Ground-state conditions on ⟨Z⟩ for the spin-1/2 anisotropic XY model in a field on a modulated square lattice, J = (0.5, 0.3, 1, 0.8), η = 0.25, h = 1.2

Spins 1/2 with Pauli matrices X, Y, Z sit on an infinite square lattice with a periodic pattern of couplings. Its 2D cell has four sites (A1, A2, B1, B2), and B1(−1,0) is B1 shifted by (−1,0) cells. Each cell's eight bonds form four symmetry classes:
class 1, J₁ = 0.5: A1–A2 (making dimers)
class 2, J₂ = 0.3: A1–B1, A1–B1(−1,0), A2–B2, A2–B2(−1,0) (making chains)
class 3, J₃ = 1: A1–B2(0,1), A2–B1(−1,−1) (making dimers)
class 4, J₄ = 0.8: B1–B2 (making dimers)
H = Σ J (XᵢXⱼ + η YᵢYⱼ) − h Σ Zᵢ counts each bond once, with η = 0.25 and h = 1.2. Bound m(B), the mean of ⟨Z⟩ over the B sites, from both sides, for every periodic state that has the least energy per site, e.

Bounds and ranges are rounded outwards (lower ends down, upper ends up). Widths and percentages come from the printed numbers.

Let x₁, x₂, x₃, x₄ be the means of ⟨XX⟩ over each class, y₁, y₂, y₃, y₄ those of ⟨YY⟩ over each class and m(A), m(B) those of ⟨Z⟩ over each letter's sites. Then e = 0.125 x₁ + 0.3 x₂ + 0.5 x₃ + 0.2 x₄ + 0.03125 y₁ + 0.075 y₂ + 0.125 y₃ + 0.05 y₄ − 0.6 m(A) − 0.6 m(B). A ground state is stationary, ⟨[H, O]⟩ = 0 for any local O. It is also stable, ⟨P†[H, P]⟩ ≥ 0, as no local operator P can lower its energy (Bratteli–Kishimoto–Robinson). Both conditions are linear in the state, so they survive averaging over symmetries.

Call B1 site 0 and its neighbours A1, A1(1,0), A2(1,1), B2 sites 1 to 4. Then
  [H, X₀]/2i = −1.2 Y₀ − 0.075 Z₀Y₁ − 0.075 Z₀Y₂ − 0.25 Z₀Y₃ − 0.2 Z₀Y₄
  [H, Y₀]/2i = 1.2 X₀ + 0.3 Z₀X₁ + 0.3 Z₀X₂ + Z₀X₃ + 0.8 Z₀X₄
For P = aX₀ + ibY₀, stability reads a²(1.2 m(B) − 0.15 y₂ − 0.25 y₃ − 0.2 y₄) + 2ab(−1.2) + b²(1.2 m(B) − 0.6 x₂ − x₃ − 0.8 x₄) ≥ 0 for all real a and b. In particular a = ±b gives 2.4 m(B) − 0.15 y₂ − 0.25 y₃ − 0.2 y₄ − 0.6 x₂ − x₃ − 0.8 x₄ − 2.4 ≥ 0 and 2.4 m(B) − 0.15 y₂ − 0.25 y₃ − 0.2 y₄ − 0.6 x₂ − x₃ − 0.8 x₄ + 2.4 ≥ 0.
Stationarity of Y₀X₁, with equivalent strings merged and A2 as site 5, B1(−1,0) as site 6 and B2(0,1) as site 7, is
  0.3 m(B) − 0.075 m(A) + 1.2 x₂ − 1.2 y₂ − 0.125 ⟨Y₀Z₁Y₅⟩ − 0.075 ⟨Y₀Z₁Y₆⟩ − 0.25 ⟨Y₀Z₁Y₇⟩ + 0.3 ⟨Z₀X₁X₂⟩ + ⟨Z₀X₁X₃⟩ + 0.8 ⟨Z₀X₁X₄⟩ = 0.

Any state bounds e from above. These repeat a unit along the given cell vectors, perhaps with commuting or disjoint gates on top, so that interval arithmetic can evaluate them on the infinite lattice.
optimized unit | repeated by | e ≤
eight unentangled spins | (1,2) (1,0) | −1.4459
eight spins with 16 commuting gates exp(−iθSᶻSᶻ), one a bond, in local axes | (1,2) (1,0) | −1.4460
one 16-site cluster | (2,4) (1,0) | −1.4460
one 16-site cluster joined by four 4-site gates | (2,0) (0,2) | −1.4460

The matrix ⟨P†Q⟩ over any list of operators is positive semidefinite in every state. A ground state averaged over symmetries keeps its energy, so entries can be equated under translations and 4 point operations, and many vanish or coincide by spin symmetries and time reversal. Optimizing over the remaining entries, or moments, is a semidefinite program, whose dual certificate is verified in interval arithmetic. Lists are centred on A1 and B1, with 1 included, and reach is the sum of an operator's sites' distances from the centre, in bonds. This positivity uses X, Y, Z to reach 2 (39+39); H's own bond strings to reach 1 (8+8); other Pauli strings on bonds to reach 1 (28+28); products of spins two steps apart to reach 2 (126+126). Stability uses X, Y, Z to reach 1 (15+15); bond strings to reach 1 (36+36). The equations come from those short products O of two listed operators whose commutator needs no new moment. Each row minimizes and maximizes m(B), and also e where no trial energy is assumed.
row | constraints | moments | equations | m(B) | width, of the possible 2 | e | seconds for m(B)
1 | positivity, and e at most the unentangled state's | 1427 | 0 | 0.487 to 0.583 | 4.8% | ≥ −1.4473 | 2
2 | positivity, and e at most the best trial state's | 1427 | 0 | 0.489 to 0.581 | 4.6% | ≥ −1.4473 | 2
3 | positivity and stationarity, with no trial state | 1427 | 58 | −0.926 to 0.926 | 93% | −1.4472 to 1.4472 | 2
4 | row 3, and stability for P on one site | 1427 | 58 | 0.501 to 0.915 | 21% | −1.4472 to −1.2193 | 4
5 | row 3, and stability for sums of one-site operators | 1427 | 58 | 0.503 to 0.906 | 20% | −1.4472 to −1.2642 | 4
6 | row 5, with bond strings in those sums | 1427 | 58 | 0.507 to 0.898 | 20% | −1.4472 to −1.2869 | 4
7 | row 6 without stationarity | 1427 | 0 | 0.502 to 0.907 | 20% | −1.4473 to −1.2843 | 4
8 | row 6, and e at most the best trial state's | 1427 | 58 | 0.515 to 0.544 | 1.5% | ≥ −1.4472 | 3
9 | row 8 with longer lists | 3555 | 222 | 0.515 to 0.539 | 1.2% | ≥ −1.4469 | 41

Row 9 takes H's own bond strings to reach 3 (32+32); three-spin products to reach 2 (162+162) for positivity and X, Y, Z to reach 2 (39+39) for stability. The trial energy alone (row 2) leaves a window of 0.092, stability and stationarity alone (row 6) leave 0.391, and together (row 8) they leave 0.029. With no wavefunction at all, the conditions prove e ≤ −1.2869, which is weaker than even the unentangled state.

The rows' certificates aren't printed. Row 9 gives the best lower bound on e, and a trial state the best upper one. So −1.4469 ≤ e ≤ −1.4460. Diagonalizing 16 sites with periods (2,0) (1,2) gives an uncertified −1.4461.
The result is 0.515 ≤ m(B) ≤ 0.539, from row 9. The unentangled state has 0.511, which is ruled out, and the best trial state has 0.516. Row 8 also bounds other symmetry-averaged means:
mean | proved range
x₁ | −0.689 to −0.667
x₂ | −0.711 to −0.687
x₃ | −0.714 to −0.695
XX on A1–B2 (2 steps apart) | 0.685 to 0.710
XX on A1–A2(0,1) (2 steps apart) | 0.663 to 0.686
XX on A1–A1(0,1) (3 steps apart) | −0.687 to −0.658

At other fields, row 6 needs no trial state to give:
h | m(B) | e | width of e's range, relative to its lower end
0.45 | −0.030 to 0.748 | −1.1776 to −0.5805 | 51%
0.7 | 0.201 to 0.796 | −1.2389 to −0.8026 | 35%
0.95 | 0.371 to 0.853 | −1.3284 to −1.0503 | 21%
1.45 | 0.653 to 0.928 | −1.6048 to −1.5257 | 4.9%
1.7 | 0.797 to 0.948 | −1.8001 to −1.7668 | 1.8%
2.2 | 0.952 to 0.971 | −2.2607 to −2.2541 | 0.29%